From DQ towards DQG, one inequality at a time: HCN⁻, (7e, 6o)

The model geometry is Cs, with these bond lengths in Å: C–N 1.21; C–H 1.22. Angle: H–C–N 122°. H is the Coulomb Hamiltonian of 7 electrons in the 6 natural orbitals of a ²A′ CASSCF/cc-pVDZ solution, with 4 inner orbitals (4 a′) kept full. This finite model is defined by its integrals in double precision, and its lower bounds say nothing about the continuum.

Orbitals (Cs labels; main atomic weights):
1 (a′): σ(C–N); N 2p 55%, C 2p 21%
2 (a′): in-plane π(C–N); C 2p 49%, N 2p 42%
3 (a″): π(C–N); N 2p 54%, C 2p 45%
4 (a′): in-plane π*(C–N); N 2p 47%, C 2p 21%
5 (a″): π*(C–N); C 2p 53%, N 2p 46%
6 (a′): σ*(C–N); C 2p 29%, N 2p 24%, C 2s 24%

The determinant Φ with occupations |222100⟩ and unpaired spins up lies at −92.7832 hartree. E is H's lowest doublet eigenvalue, in millihartree (mEh) from there, and −E will be called the correlation energy. Starting from the DQ lower bound, how much does each short violated inequality of type G buy?

Energy bounds are rounded outwards (lower ones down, upper ones up). The gaps and percentages that follow come from the printed numbers.

⟨H⟩ is linear in the one- and two-electron density matrices (the moments), so its minimum under conditions that every state obeys is a lower bound, here certified in interval arithmetic. The minimizing moments are called the optimum. With annihilators a, occupations n = a†a and their total N, ⟨B†B⟩ ≥ 0 for any linear combination B of monomials aa (D), a†a† (Q) or a†a (G). With S_z = S = 1/2, the sum rules are ⟨X(N↑ − 4)⟩ = ⟨X(N↓ − 3)⟩ = ⟨XS₊⟩ = 0 for X = 1 or a†a.

Full CI (108 ²A′ functions) gives a state Ψ with the leading weights |222100⟩ 0.950, |220120⟩ 0.019, |211210⟩ 0.015, |121111⟩ 0.0057, |022102⟩ 0.0018, |112201⟩ 0.0018 and occupations 1.985, 1.977, 1.937, 1.020, 0.065, 0.017. Ψ proves E ≤ −78.22 and is numerically exact, so a lower bound's gap to that is its own slack. DQ gives E ≥ −330.9, a gap of 323% of the correlation energy, and DQG gives E ≥ −81.77 (4.5%, in 0.2 s). Each step below finds a few monomials that expose a violation in the last optimum, imposes the condition on all their combinations (a small block of its matrix), and minimizes again. Progress is given as a share of the way from DQ to DQG. Moments are uncertified, and those of the DQ optimum include the occupations 1.878, 1.894, 1.832, 1.083, 0.171, 0.141.

Step 1. The optimum violates G on orbitals 1 [σ(C–N)], 3 [π(C–N)], 5 [π*(C–N)] and 6 [σ*(C–N)]. Take B₁ = a†₅↓a₃↓, B₂ = a†₃↑a₅↑ and B₃ = a†₁↑a₆↑.
rounded mean of | Ψ | DQ
B₁†B₁ = n₃↓(1−n₅↓) = n₃↓ − n₃↓n₅↓ | 0.969 | 0.916
B₂†B₂ = (1−n₃↑)n₅↑ = n₅↑ − n₃↑n₅↑ | 0.033 | 0.083
B₃†B₃ = (1−n₁↑)n₆↑ = n₆↑ − n₁↑n₆↑ | 0.006 | 0.049
B₁†B₂ = a†₃↓a₅↓a†₃↑a₅↑ = a†₃↑a†₃↓a₅↓a₅↑ | −0.135 | −0.274
B₁†B₃ = a†₃↓a₅↓a†₁↑a₆↑ = −a†₁↑a†₃↓a₆↑a₅↓ | −0.045 | −0.216
B₂†B₃ = a†₅↑a₃↑a†₁↑a₆↑ = −a†₁↑a†₅↑a₆↑a₃↑ | 0.012 | −0.002
For B = B₁ + 2B₂ + 2B₃, the last column gives ⟨B†B⟩ = 0.916 + 4×0.083 + 4×0.049 − 4×0.274 − 4×0.216 − 8×0.002 = −0.532, against 0.501 in Ψ. Then E ≥ −317.5, up by 13.4, and 5.4% of the way.

Step 2. The optimum violates G on orbitals 1 [σ(C–N)], 2 [in-plane π(C–N)], 3 [π(C–N)], 4 [in-plane π*(C–N)], 5 [π*(C–N)] and 6 [σ*(C–N)]. Take B₁ = a†₄↓a₂↓, B₂ = a†₃↓a₅↓ and B₃ = a†₁↑a₆↑.
rounded mean of | Ψ | after step 1
B₁†B₁ = n₂↓(1−n₄↓) = n₂↓ − n₂↓n₄↓ | 0.978 | 0.902
B₂†B₂ = (1−n₃↓)n₅↓ = n₅↓ − n₃↓n₅↓ | 0.028 | 0.090
B₃†B₃ = (1−n₁↑)n₆↑ = n₆↑ − n₁↑n₆↑ | 0.006 | 0.044
B₁†B₂ = a†₂↓a₄↓a†₃↓a₅↓ = a†₂↓a†₃↓a₅↓a₄↓ | 0.065 | 0.258
B₁†B₃ = a†₂↓a₄↓a†₁↑a₆↑ = −a†₁↑a†₂↓a₆↑a₄↓ | 0.031 | 0.202
B₂†B₃ = a†₅↓a₃↓a†₁↑a₆↑ = −a†₁↑a†₅↓a₆↑a₃↓ | 0.007 | −0.026
For B = B₁ − 2B₂ − 2B₃, the last column gives ⟨B†B⟩ = 0.902 + 4×0.090 + 4×0.044 − 4×0.258 − 4×0.202 − 8×0.026 = −0.610, against 0.786 in Ψ. Then E ≥ −309.5, up by 8.0, and 8.6% of the way.

Step 3. The optimum violates G on orbitals 1 [σ(C–N)], 2 [in-plane π(C–N)], 3 [π(C–N)], 4 [in-plane π*(C–N)], 5 [π*(C–N)] and 6 [σ*(C–N)]. Take B₁ = a†₅↑a₃↑, B₂ = a†₂↓a₄↓ and B₃ = a†₁↑a₆↑.
rounded mean of | Ψ | after step 2
B₁†B₁ = n₃↑(1−n₅↑) = n₃↑ − n₃↑n₅↑ | 0.963 | 0.893
B₂†B₂ = (1−n₂↓)n₄↓ = n₄↓ − n₂↓n₄↓ | 0.017 | 0.090
B₃†B₃ = (1−n₁↑)n₆↑ = n₆↑ − n₁↑n₆↑ | 0.006 | 0.044
B₁†B₂ = a†₃↑a₅↑a†₂↓a₄↓ = a†₂↓a†₃↑a₅↑a₄↓ | 0.097 | 0.263
B₁†B₃ = a†₃↑a₅↑a†₁↑a₆↑ = −a†₁↑a†₃↑a₆↑a₅↑ | −0.025 | −0.185
B₂†B₃ = a†₄↓a₂↓a†₁↑a₆↑ = −a†₁↑a†₄↓a₆↑a₂↓ | −0.007 | 0.024
For B = B₁ − 2B₂ + 2B₃, the last column gives ⟨B†B⟩ = 0.893 + 4×0.090 + 4×0.044 − 4×0.263 − 4×0.185 − 8×0.024 = −0.555, against 0.623 in Ψ. Then E ≥ −300.7, up by 8.8, and 12% of the way.

Step 4. The optimum violates G on orbitals 1 [σ(C–N)], 2 [in-plane π(C–N)], 3 [π(C–N)], 4 [in-plane π*(C–N)], 5 [π*(C–N)] and 6 [σ*(C–N)]. Take B₁ = a†₄↓a₂↓, B₂ = a†₅↑a₃↑ and B₃ = a†₁↓a₆↓.
rounded mean of | Ψ | after step 3
B₁†B₁ = n₂↓(1−n₄↓) = n₂↓ − n₂↓n₄↓ | 0.978 | 0.910
B₂†B₂ = n₃↑(1−n₅↑) = n₃↑ − n₃↑n₅↑ | 0.963 | 0.902
B₃†B₃ = (1−n₁↓)n₆↓ = n₆↓ − n₁↓n₆↓ | 0.006 | 0.062
B₁†B₂ = a†₂↓a₄↓a†₅↑a₃↑ = −a†₂↓a†₅↑a₄↓a₃↑ | −0.012 | 0.003
B₁†B₃ = a†₂↓a₄↓a†₁↓a₆↓ = −a†₁↓a†₂↓a₆↓a₄↓ | 0.032 | 0.236
B₂†B₃ = a†₃↑a₅↑a†₁↓a₆↓ = −a†₁↓a†₃↑a₆↓a₅↑ | −0.044 | −0.224
For B = B₁ − B₂ − 3B₃, the last column gives ⟨B†B⟩ = 0.910 + 0.902 + 9×0.062 − 2×0.003 − 6×0.236 − 6×0.224 = −0.396, against 1.563 in Ψ. Then E ≥ −291.8, up by 8.9, and 16% of the way.

Step 5. The optimum violates G on orbitals 2 [in-plane π(C–N)], 3 [π(C–N)], 4 [in-plane π*(C–N)] and 5 [π*(C–N)]. Take B₁ = a†₅↑a₃↑, B₂ = a†₂↓a₄↓ and B₃ = a†₃↓a₅↓.
rounded mean of | Ψ | after step 4
B₁†B₁ = n₃↑(1−n₅↑) = n₃↑ − n₃↑n₅↑ | 0.963 | 0.896
B₂†B₂ = (1−n₂↓)n₄↓ = n₄↓ − n₂↓n₄↓ | 0.017 | 0.094
B₃†B₃ = (1−n₃↓)n₅↓ = n₅↓ − n₃↓n₅↓ | 0.028 | 0.076
B₁†B₂ = a†₃↑a₅↑a†₂↓a₄↓ = a†₂↓a†₃↑a₅↑a₄↓ | 0.097 | 0.228
B₁†B₃ = a†₃↑a₅↑a†₃↓a₅↓ = a†₃↑a†₃↓a₅↓a₅↑ | −0.135 | −0.242
B₂†B₃ = a†₄↓a₂↓a†₃↓a₅↓ = −a†₃↓a†₄↓a₅↓a₂↓ | −0.016 | 0.018
For B = B₁ − 2B₂ + 2B₃, the last column gives ⟨B†B⟩ = 0.896 + 4×0.094 + 4×0.076 − 4×0.228 − 4×0.242 − 8×0.018 = −0.448, against 0.343 in Ψ. Then E ≥ −287.3, up by 4.5, and 18% of the way.

Step 6. The optimum violates G on orbitals 1 [σ(C–N)], 2 [in-plane π(C–N)], 3 [π(C–N)], 4 [in-plane π*(C–N)], 5 [π*(C–N)] and 6 [σ*(C–N)]. Take B₁ = a†₅↓a₃↓, B₂ = a†₂↓a₄↓ and B₃ = a†₁↓a₆↓.
rounded mean of | Ψ | after step 5
B₁†B₁ = n₃↓(1−n₅↓) = n₃↓ − n₃↓n₅↓ | 0.969 | 0.919
B₂†B₂ = (1−n₂↓)n₄↓ = n₄↓ − n₂↓n₄↓ | 0.017 | 0.082
B₃†B₃ = (1−n₁↓)n₆↓ = n₆↓ − n₁↓n₆↓ | 0.006 | 0.061
B₁†B₂ = a†₃↓a₅↓a†₂↓a₄↓ = a†₂↓a†₃↓a₅↓a₄↓ | 0.065 | 0.228
B₁†B₃ = a†₃↓a₅↓a†₁↓a₆↓ = −a†₁↓a†₃↓a₆↓a₅↓ | −0.028 | −0.200
B₂†B₃ = a†₄↓a₂↓a†₁↓a₆↓ = −a†₁↓a†₄↓a₆↓a₂↓ | −0.008 | 0.032
For B = B₁ − 2B₂ + 2B₃, the last column gives ⟨B†B⟩ = 0.919 + 4×0.082 + 4×0.061 − 4×0.228 − 4×0.200 − 8×0.032 = −0.477, against 0.753 in Ψ. Then E ≥ −282.3, up by 5.0, and 20% of the way.

Step 7. The optimum violates G on orbitals 4 [in-plane π*(C–N)], 5 [π*(C–N)] and 6 [σ*(C–N)]. Take B₁ = a†₄↑a₅↓ and B₂ = a†₅↑a₆↓.
rounded mean of | Ψ | after step 6
B₁†B₁ = (1−n₄↑)n₅↓ = n₅↓ − n₄↑n₅↓ | 0.000 | 0.009
B₂†B₂ = (1−n₅↑)n₆↓ = n₆↓ − n₅↑n₆↓ | 0.005 | −0.004
B₁†B₂ = a†₅↓a₄↑a†₅↑a₆↓ = −a†₅↑a†₅↓a₆↓a₄↑ | 0.000 | −0.019
The last column's −0.004 for B₂ is already impossible, and the cross term makes it worse. For B = B₁ + B₂, ⟨B†B⟩ = 0.009 − 0.004 − 2×0.019 = −0.033, against 0.005 in Ψ. Then E ≥ −282.0, up by 0.3, and 20% of the way.

Step 8. The optimum violates G on orbitals 2 [in-plane π(C–N)], 3 [π(C–N)], 5 [π*(C–N)] and 6 [σ*(C–N)]. Take B₁ = a†₅↓a₃↓, B₂ = a†₃↑a₅↑ and B₃ = a†₂↑a₆↑.
rounded mean of | Ψ | after step 7
B₁†B₁ = n₃↓(1−n₅↓) = n₃↓ − n₃↓n₅↓ | 0.969 | 0.928
B₂†B₂ = (1−n₃↑)n₅↑ = n₅↑ − n₃↑n₅↑ | 0.033 | 0.068
B₃†B₃ = (1−n₂↑)n₆↑ = n₆↑ − n₂↑n₆↑ | 0.002 | 0.026
B₁†B₂ = a†₃↓a₅↓a†₃↑a₅↑ = a†₃↑a†₃↓a₅↓a₅↑ | −0.135 | −0.201
B₁†B₃ = a†₃↓a₅↓a†₂↑a₆↑ = −a†₂↑a†₃↓a₆↑a₅↓ | 0.022 | 0.164
B₂†B₃ = a†₅↑a₃↑a†₂↑a₆↑ = −a†₂↑a†₅↑a₆↑a₃↑ | −0.006 | 0.005
For B = B₁ + 2B₂ − 3B₃, the last column gives ⟨B†B⟩ = 0.928 + 4×0.068 + 9×0.026 − 4×0.201 − 6×0.164 − 12×0.005 = −0.414, against 0.519 in Ψ. Then E ≥ −279.9, up by 2.1, and 20% of the way.

Step 9. The optimum violates G on orbitals 2 [in-plane π(C–N)], 3 [π(C–N)], 4 [in-plane π*(C–N)] and 5 [π*(C–N)]. Take B₁ = a†₂↑a₃↓ and B₂ = a†₄↑a₅↓.
rounded mean of | Ψ | after step 8
B₁†B₁ = (1−n₂↑)n₃↓ = n₃↓ − n₂↑n₃↓ | 0.002 | 0.010
B₂†B₂ = (1−n₄↑)n₅↓ = n₅↓ − n₄↑n₅↓ | 0.000 | 0.006
B₁†B₂ = a†₃↓a₂↑a†₄↑a₅↓ = a†₃↓a†₄↑a₅↓a₂↑ | 0.000 | −0.022
In the last column the cross term's size exceeds the Cauchy–Schwarz limit √(0.010×0.006) = 0.008. For B = B₁ + B₂, ⟨B†B⟩ = 0.010 + 0.006 − 2×0.022 = −0.028, against 0.002 in Ψ. Then E ≥ −279.5, up by 0.4, and 21% of the way.

Step 10. The optimum violates G on orbitals 3 [π(C–N)], 4 [in-plane π*(C–N)], 5 [π*(C–N)] and 6 [σ*(C–N)]. Take B₁ = a†₅↑a₆↓ and B₂ = a†₄↑a₃↓.
rounded mean of | Ψ | after step 9
B₁†B₁ = (1−n₅↑)n₆↓ = n₆↓ − n₅↑n₆↓ | 0.005 | 0.006
B₂†B₂ = n₃↓(1−n₄↑) = n₃↓ − n₃↓n₄↑ | 0.000 | −0.004
B₁†B₂ = a†₆↓a₅↑a†₄↑a₃↓ = a†₄↑a†₆↓a₅↑a₃↓ | 0.000 | −0.014
The last column's −0.004 for B₂ is already impossible, and the cross term makes it worse. For B = B₁ + B₂, ⟨B†B⟩ = 0.006 − 0.004 − 2×0.014 = −0.026, against 0.005 in Ψ. Then E ≥ −279.4, up by 0.1, and 21% of the way.

Some later steps, taken in the same way:
step | type | the block's lowest eigenvalue | E ≥ | of the way | gap over −E
15 | G | −0.013 | −275.0 | 22% | 252%
20 | G | −0.0096 | −272.6 | 23% | 249%
30 | G | −0.011 | −268.6 | 25% | 243%
40 | G | −0.0077 | −266.6 | 26% | 241%

At step 10, withdrawing the block of step 1, 2, 3, 4, 5, 6, 7, 8, 9 or 10 would cost 11.2, 6.3, 3.6, 11.4, 4.5, 4.7, 0.1, 1.8, 0.5 or 0.1 mEh. After step 40, the whole matrix still has an eigenvalue of −0.47 in G.